The Neumann gap of a polyomino of 25 squares

· · A · · · · · ·
· B C · · · D E F
· G H I J K L M ·
· N · O P Q R S ·
T U · V W · X · ·
· · · · · · Y · ·

With ∂ψ/∂n = 0 on the boundary of these 25 unit squares, the continuum −∇² has λ₁ = 0. Bound λ₂. Where does the comparison with a graph lose?

Bounds are rounded outwards (lower ones down, upper ones up). Widths come from the printed bounds.

Let m be the mean of ψ on a square. Over adjacent pairs, Σ(m − m′)² ≤ ∫|∇ψ|², and the variance within the squares is at most ∫|∇ψ|²/π². Adding the variances between and within them gives 1/λ₂ ≤ 1/a + 1/π², where a is the gap of the squares' graph Laplacian.

Dropping BG, EM, IO, KQ, LR, MS and VW leaves a tree. Join every pair of squares by its path. By Cauchy–Schwarz, 25/a is at most the largest total length of the paths through one link.

link | smaller side | sizes | each side's summed distances to it | total length
IJ | ABCGHINTU | 9, 16 | 23, 44 | 9×16 + 16×23 + 9×44 = 908
HI | ABCGHNTU | 8, 17 | 15, 60 | 8×17 + 17×15 + 8×60 = 871
JP | OPQRSVWXY | 9, 16 | 17, 50 | 9×16 + 16×17 + 9×50 = 866
JK | DEFKLM | 6, 19 | 12, 58 | 6×19 + 19×12 + 6×58 = 690
KL | DEFLM | 5, 20 | 7, 77 | 5×20 + 20×7 + 5×77 = 625
PQ | QRSXY | 5, 20 | 8, 70 | 5×20 + 20×8 + 5×70 = 610
GH | GNTU | 4, 21 | 6, 82 | 4×21 + 21×6 + 4×82 = 538
QR | RSXY | 4, 21 | 4, 90 | 4×21 + 21×4 + 4×90 = 528
GN | NTU | 3, 22 | 3, 103 | 3×22 + 22×3 + 3×103 = 441
DL | DEF | 3, 22 | 3, 98 | 3×22 + 22×3 + 3×98 = 426
CH | ABC | 3, 22 | 2, 87 | 3×22 + 22×2 + 3×87 = 371
NU | TU | 2, 23 | 1, 125 | 2×23 + 23×1 + 2×125 = 319
DE | EF | 2, 23 | 1, 120 | 2×23 + 23×1 + 2×120 = 309
RX | XY | 2, 23 | 1, 112 | 2×23 + 23×1 + 2×112 = 293
OP | OV | 2, 23 | 1, 80 | 2×23 + 23×1 + 2×80 = 229
TU | T | 1, 24 | 0, 148 | 24 + 148 = 172
EF | F | 1, 24 | 0, 143 | 24 + 143 = 167
XY | Y | 1, 24 | 0, 135 | 24 + 135 = 159
RS | S | 1, 24 | 0, 114 | 24 + 114 = 138
AC | A | 1, 24 | 0, 110 | 24 + 110 = 134
BC | B | 1, 24 | 0, 110 | 24 + 110 = 134
LM | M | 1, 24 | 0, 103 | 24 + 103 = 127
OV | V | 1, 24 | 0, 103 | 24 + 103 = 127
PW | W | 1, 24 | 0, 82 | 24 + 82 = 106

So a ≥ 25/908 and λ₂ ≥ 0.0274. The full Laplacian has the diagonal (1, 2, 3, 2, 3, 1, 3, 3, 3, 3, 3, 4, 3, 2, 3, 4, 3, 4, 2, 1, 2, 2, 2, 2, 1). With 0.0627 taken off it, the pivots are 0.937, 1.94, 1.35, 1.94, 2.42, 0.524, 2.22, 1.34, 2.19, 2.48, 2.53, 2.83, 1.52, 1.08, 2.32, 2.78, 1.90, 2.60, 0.483, 0.937, −0.134, 1.62, 0.816, 1.07, 0.00020. Only U's is negative, so a > 0.0627 and λ₂ ≥ 0.0623. From above, try a bilinear ψ with these corner values:

  ·   ·  15  15   ·   ·   ·   ·   ·   ·
  ·  15  14  14   ·   · −13 −13 −14 −15
  ·  15  14  10   1  −5 −11 −13 −14 −15
  ·  18  16   5   0  −5  −9 −12 −13   ·
 23  21  21   0  −1  −4 −10 −12 −13   ·
 23  23  22  −1  −2  −2 −13 −13   ·   ·
  ·   ·   ·   ·   ·   · −13 −13   ·   ·

Summed from A to Y, ∫|∇ψ|² = (6 + 6 + 64 + 16 + 6 + 6 + 52 + 400 + 364 + 184 + 160 + 52 + 12 + 106 + 124 + 100 + 154 + 40 + 6 + 16 + 16 + 12 + 24 + 34 + 0)/6 = 980/3, ∫ψ² = (7572 + 7572 + 6112 + 5632 + 6564 + 7572 + 8956 + 4744 + 754 + 274 + 2104 + 4582 + 6090 + 13048 + 94 + 274 + 1840 + 4180 + 5628 + 18232 + 17038 + 42 + 192 + 5200 + 6084)/36 = 35095/9 and ∫ψ = 7/4. Without its mean, ψ gives λ₂ ≤ 0.0838. On triangles of diameter h, Crouzeix–Raviart elements with Liu's correction, and conforming linear ones, give these lower and upper bounds:

h | edges | lower | upper | width/upper | time
1 | 169 | 0.0677 | 0.0848 | 20% | 10 ms
1/2 | 638 | 0.0724 | 0.0793 | 8.7% | 30 ms
1/4 | 2476 | 0.0744 | 0.0772 | 3.6% | 60 ms
1/8 | 9752 | 0.0752 | 0.0764 | 1.6% | 0.5 s (also bounding λ₃ to λ₆)

Test each step on an accurate normalized trial state, of energy 0.07577 (uncertified). Its Σ(m − m′)² is 0.0637, which is 84% of that energy. Its means carry 99.4% of the norm, and their Rayleigh quotient on the graph is 0.0641, against a ≈ 0.0627. The largest jumps in m are 0.12 at HI, 0.093 at IJ, 0.077 at JK and 0.074 at GH.